Stability against breakup of charges (+3, +1, −1, −1, −2) of masses (5, 1.5, 1, 1, 1)

Five point charges move in continuous three-dimensional space, with H = Σ pᵢ²/2mᵢ + Σᵢ<ⱼ qᵢqⱼ/rᵢⱼ and ħ = 1. Particles 1 to 5 have charges +3, +1, −1, −1, −2 and masses 5, 1.5, 1, 1, 1. E is the bottom of the spectrum, at zero total momentum, with identical particles symmetric in space. Labels such as 13 name groups of particles. Is there a bound state, and by how much?

All bounds are rounded outwards (lower ones down, upper ones up), with T and the required −V rounded up. Percentages come from the printed numbers and, except the first trial function's, are rounded down.

By the HVZ theorem the continuum starts at the lowest breakup into two fragments. A trial energy proves binding only against lower bounds on those. A fragment with no attraction counts as 0, and a pair with attraction −g/r and ν = 1/mᵢ + 1/mⱼ has −g²/(2ν). Triples are bounded below by a verified local energy (Barta) or by their pairs, and quadruples by a splitting into triples. Upper bounds come from Gaussians or from their own breakups. Rounded outwards:
13, 14: g = 3, ν = 1.2, energy −3.75
15: g = 6, ν = 1.2, energy −15
23, 24: g = 1, ν = 5/3, energy −0.3
25: g = 2, ν = 5/3, energy −1.2
123, 124: [−3.7552, −3.7500], not shown to be below its pair 13
125: [−15.0197, −15.0000], not shown to be below its pair 15
134: [−6.0664, −6.0556], at least 61% below its pair 13
135, 145: [−15.5887, −15.5468], at least 3.6% below its pair 15
234: [−0.3156, −0.3136], at least 4.5% below its pair 23
235, 245: [−1.2017, −1.2000], not shown to be below its pair 25
1234: [−6.0853, −6.0556]
1235, 1245: [−15.6444, −15.5469]
1345: [−15.7176, −15.5734]
2345: [−1.2023, −1.2000]

The breakups, up to symmetry, are:
fragments | their charges | energy
135 + 24 | 0, 0 | [−15.8887, −15.8468]
1345 + 2 | −1, +1 | [−15.7176, −15.5734]
1235 + 4 | +1, −1 | [−15.6444, −15.5469]
234 + 15 | −1, +1 | [−15.3156, −15.3136]
125 + 34 | +2, −2 | [−15.0197, −15.0000]
134 + 25 | +1, −1 | [−7.2664, −7.2556]
1234 + 5 | +2, −2 | [−6.0853, −6.0556]
235 + 14 | −2, +2 | [−4.9517, −4.9500]
123 + 45 | +3, −3 | [−3.7552, −3.7500]
2345 + 1 | −3, +3 | [−1.2023, −1.2000]
345 + 12 | −4, +4 | 0
The lowest is 135 + 24.

A first trial function is exp(−Σ aᵢⱼrᵢⱼ²), with a₁₃ = a₁₄ = 0.10, a₁₅ = 7.0, a₂₃ = a₂₄ = 0.037, a₂₅ = 0.011 and the rest zero. Its kinetic energy is (3/2)Σaν ≈ (3/2)(2 × 0.10 × 1.2 + 7.0 × 1.2 + 2 × 0.037 × 5/3 + 0.011 × 5/3) ≈ 13.17. Each ⟨1/r⟩ is √(8/(πΩ)), where Ω is the pair's resistance in a network of conductances aᵢⱼ: Ω₁₂ = 15.39, Ω₁₃ = Ω₁₄ = 8.421, Ω₁₅ = 0.1427, Ω₂₃ = Ω₂₄ = 15.50, Ω₂₅ = 15.48, Ω₃₄ = 14.60, Ω₃₅ = Ω₄₅ = 8.551. The potential energy is 3 × 0.4068 − 6 × 0.5499 − 6 × 4.224 − 2 × 0.4053 − 2 × 0.4056 + 0.4176 + 4 × 0.5457 ≈ −26.44. The total, about −13.27, is 16% short of −15.8887.

Sums of such Gaussians, symmetrized and with every aᵢⱼ locally optimized as a random search adds terms, under a growing cap on their widths, give in ball arithmetic the upper bounds U. Margins are relative, and rounded down.
Gaussians | U | margin below −15.8887 | below −15.8468 (no proof) | seconds
1 | −13.37 | −15.9% | −15.7% | 0.03
4 | −15.62 | −1.70% | −1.44% | 0.2
12 | −15.81 | −0.496% | −0.233% | 0.6
35 | −15.8744 | −0.0901% | 0.174% | 1.6
100 | −15.8934 | 0.0295% | 0.294% | 5.2
300 | −15.8966 | 0.0497% | 0.314% | 31

U first passes −15.8887 with 100 Gaussians. The system is bound, by at least 0.00790. A separate splitting of H into triples gives E ≥ −16.375, so the binding energy is at most 0.529.

In the last trial state (⟨1/r⟩ is rounded so as to raise the energy, and ⟨r⟩ is uncertified):
pairs | qᵢqⱼ | ⟨1/r⟩ | ⟨r⟩ | ⟨r⟩ of the pair alone
12 | +3 | 0.41086 | 3.11 | –
13, 14 | −3 | 0.84328 | 2.12 | 0.600
15 | −6 | 4.9414 | 0.305 | 0.300
23, 24 | −1 | 0.50754 | 2.88 | 2.50
25 | −2 | 0.41220 | 3.12 | 1.25
34 | +1 | 0.42266 | 3.19 | –
35, 45 | +2 | 0.77481 | 2.15 | –
Its potential energy is thus V ≤ −31.793, and its kinetic energy is found to be T ≤ 12.978/m₁ + 0.20920/m₂ + 0.46545/m₃ + 0.46545/m₄ + 12.231/m₅. For other masses the same state, best dilated, gives E ≤ −V²/(4T). That proves binding if it's below each breakup whose fragments don't have opposite charges, since a 1/r tail binds any that do. For a fragment of three or more, lighter particles keep the lower bound, and ones f times as heavy at worst multiply it by f. For example:
change | T | E ≤ | those breakups ≥ | verdict
m₁ × 0.995 | 15.911 | −15.882 | −15.889 (135 + 24) | undecided
m₁ × 1.005 | 15.885 | −15.908 | −15.967 (135 + 24) | undecided
m₃ × 0.995 | 15.900 | −15.893 | −15.889 (135 + 24) | bound
m₃ × 1.005 | 15.895 | −15.898 | −15.967 (135 + 24) | undecided
m₅ × 0.995 | 15.959 | −15.834 | −15.889 (135 + 24) | undecided
m₅ × 1.005 | 15.837 | −15.956 | −15.967 (135 + 24) | undecided
m₃ and m₄ × 0.995 | 15.902 | −15.891 | −15.888 (135 + 24) | bound
m₃ and m₄ × 1.005 | 15.893 | −15.900 | −15.968 (135 + 24) | undecided
At the original masses it's enough that −V ≥ 31.786 > √(4 × 15.897 × 15.8887). The repulsions add up to at most 4.755 and can only raise thresholds, so they could all be 0.14% stronger.